A local energy with a node for a three-term power-law potential in three dimensions

(a) A particle in three dimensions has H = −∇² + V with V = r³ − 4r² − 10/r (ħ²/2m = 1). E₀ < E₁ < … are its levels among radial states. Bound the excited level E₁.
(b) As in (a), with V = 4r³ − 4r² − 10/r.

Bounds are rounded outwards (lower ones down, upper ones up). Gaps and percentages come from the rounded numbers as printed.

(a) Here ∇²ψ = ψ″ + 2ψ′/r, with weight r².

Let ξ = P exp(−∫W dr) have one node. States that vanish at ξ's node form a subspace of codimension one, on which Barta's argument works on each side, so E₁ ≥ inf U with U = Hξ/ξ = V + div W − W² + (2WP′ − ∇²P)/P and div W = W′ + 2W/r. W is chosen to cancel the pole, and primes mean d/dr.

Take P = r − 2/5 and W = 5/2. Then
  2WP′ − ∇²P = 5 − 2/r = (5/r)(r − 2/5)
  V + div W − W² = r³ − 4r² − 25/4 − 5/r
  U = r³ − 4r² − 25/4
  U + 63/4 = r³ − 4r² + 19/2 = (r − 8/3)²(r + 4/3) + 1/54 ≥ 0
so E₁ ≥ −63/4 = −15.75.

Take P = r − 1/3 and W = 10/3 − r. Then
  2WP′ − ∇²P = −2r + 20/3 − 2/r = (6/r − 2)(r − 1/3)
  V + div W − W² = r³ − 5r² + 20r/3 − 127/9 − 10/(3r)
  U = r³ − 5r² + 20r/3 − 145/9 + 8/(3r)
  r(U + 505/36) = r⁴ − 5r³ + 20r²/3 − 25r/12 + 8/3 = (r − 5/2)²(r² + 5/12) + 1/16 ≥ 0
so E₁ ≥ −505/36 > −14.03.

Upper bound. The eigenvalues of H on any two-dimensional subspace, its Ritz values, lie above E₀ and E₁ in turn. Take φ = e^(−3r/2) and the orthogonal χ = (r − 1)φ. Matrix elements are taken as (g, Hh) = ∫(g′h′ + Vgh). Averaging over the normalized φ², ⟨rⁿ⁺¹⟩/⟨rⁿ⟩ = (n + 3)/3, so ⟨1/r⟩ = 3/2, ⟨r⟩ = 1, ⟨r²⟩ = 4/3, ⟨r³⟩ = 20/9, ⟨r⁴⟩ = 40/9 and ⟨r⁵⟩ = 280/27. Then
  (φ, Hφ) = ⟨r³ − 4r² + 9/4 − 10/r⟩ = 20/9 − 16/3 + 9/4 − 15 = −571/36
  (φ, Hχ) = ⟨r⁴ − 5r³ + 4r² + 9r/4 − 55/4 + 10/r⟩ = 40/9 − 100/9 + 16/3 + 9/4 − 55/4 + 15 = 13/6
  (χ, Hχ) = ⟨r⁵ − 6r⁴ + 9r³ − 7r²/4 − 35r/2 + 105/4 − 10/r⟩ = 280/27 − 80/3 + 20 − 7/3 − 35/2 + 105/4 − 15 = −527/108
  ‖χ‖² = ⟨r² − 2r + 1⟩ = 4/3 − 2 + 1 = 1/3
The Ritz values solve (E + 571/36)(E + 527/36) = 169/12, so E₀ ≤ −61/4 − √((11/18)² + 169/12) = −61/4 − √1171/9 < −19.05 and E₁ ≤ −61/4 + √((11/18)² + 169/12) = √1171/9 − 61/4 < −11.44.

So −14.03 ≤ E₁ ≤ −11.44, a gap of 19% of the spacing E₁ − E₀ (13.4). Numerically (uncertified) E₁ ≈ −12.005. On the same scale the lower bounds −15.75 and −14.03 miss it by 28% and 15%, and the upper by 4.2%.

(b) Take P = r − 1/3 and W = 3. Then
  2WP′ − ∇²P = 6 − 2/r = (6/r)(r − 1/3)
  V + div W − W² = 4r³ − 4r² − 9 − 4/r
  U = 4r³ − 4r² − 9 + 2/r
  r(U + 57/8) = 4r⁴ − 4r³ − 15r/8 + 2 = (r − 7/8)²(4r² + 3r + 3/16) + 2(r − 123/128)² + 79/8192 ≥ 0
so E₁ ≥ −57/8 > −7.13.

Take P = r − 3/8 and W = 5r/8 + 467/192. Then
  2WP′ − ∇²P = 5r/4 + 467/96 − 2/r = (5/4 + 16/(3r))(r − 3/8)
  V + div W − W² = 4r³ − 281r²/64 − 2335r/768 − 148969/36864 − 493/(96r)
  U = 4r³ − 281r²/64 − 2335r/768 − 102889/36864 + 19/(96r)
  r(U + 97/16) = 4r⁴ − 281r³/64 − 2335r²/768 + 120599r/36864 + 19/96 = (r − 1)²(4r² + 231r/64 + 137/768) + 695r/36864 + 5/256 ≥ 0
so E₁ ≥ −97/16 > −6.07.

Take P = r − 3/8 and W = 7r/8 + 17/8 + 41/(512r). Then
  2WP′ − ∇²P = 7r/4 + 17/4 − 471/(256r) = (7/4 + 157/(32r))(r − 3/8)
  V + div W − W² = 4r³ − 305r²/64 − 119r/32 − 4159/2048 − 12473/(2048r) + 19311/(262144r²)
  U = 4r³ − 305r²/64 − 119r/32 − 575/2048 − 2425/(2048r) + 19311/(262144r²)
  r²(U + 95/16) = 4r⁵ − 305r⁴/64 − 119r³/32 + 11585r²/2048 − 2425r/2048 + 19311/262144 = (r − 1/8)²[4r(r − 1)² + (271/64)(r − 2233/2168)² + 2971/69376] + 3r/128 + 23/8192 ≥ 0
so E₁ ≥ −95/16 > −5.94.

Upper bound. Take φ = e^(−3r) and the orthogonal χ = (r − 1/2)φ. Averaging over the normalized φ², ⟨rⁿ⁺¹⟩/⟨rⁿ⟩ = (n + 3)/6, so ⟨1/r⟩ = 3, ⟨r⟩ = 1/2, ⟨r²⟩ = 1/3, ⟨r³⟩ = 5/18, ⟨r⁴⟩ = 5/18 and ⟨r⁵⟩ = 35/108. Then
  (φ, Hφ) = ⟨4r³ − 4r² + 9 − 10/r⟩ = 10/9 − 4/3 + 9 − 30 = −191/9
  (φ, Hχ) = ⟨4r⁴ − 6r³ + 2r² + 9r − 35/2 + 5/r⟩ = 10/9 − 5/3 + 2/3 + 9/2 − 35/2 + 15 = 19/9
  (χ, Hχ) = ⟨4r⁵ − 8r⁴ + 5r³ + 8r² − 25r + 65/4 − 5/(2r)⟩ = 35/27 − 20/9 + 25/18 + 8/3 − 25/2 + 65/4 − 15/2 = −67/108
  ‖χ‖² = ⟨r² − r + 1/4⟩ = 1/3 − 1/2 + 1/4 = 1/12
The Ritz values solve (E + 191/9)(E + 67/9) = 1444/27, so E₀ ≤ −43/3 − √((62/9)² + 1444/27) = −43/3 − 4√511/9 < −24.38 and E₁ ≤ −43/3 + √((62/9)² + 1444/27) = 4√511/9 − 43/3 < −4.28.

So −5.94 ≤ E₁ ≤ −4.28, a gap of 8.2% of the spacing E₁ − E₀ (20.2). Numerically (uncertified) E₁ ≈ −5.010. On the same scale the lower bounds −7.13, −6.07 and −5.94 miss it by 10%, 5.2% and 4.6%, and the upper by 3.6%.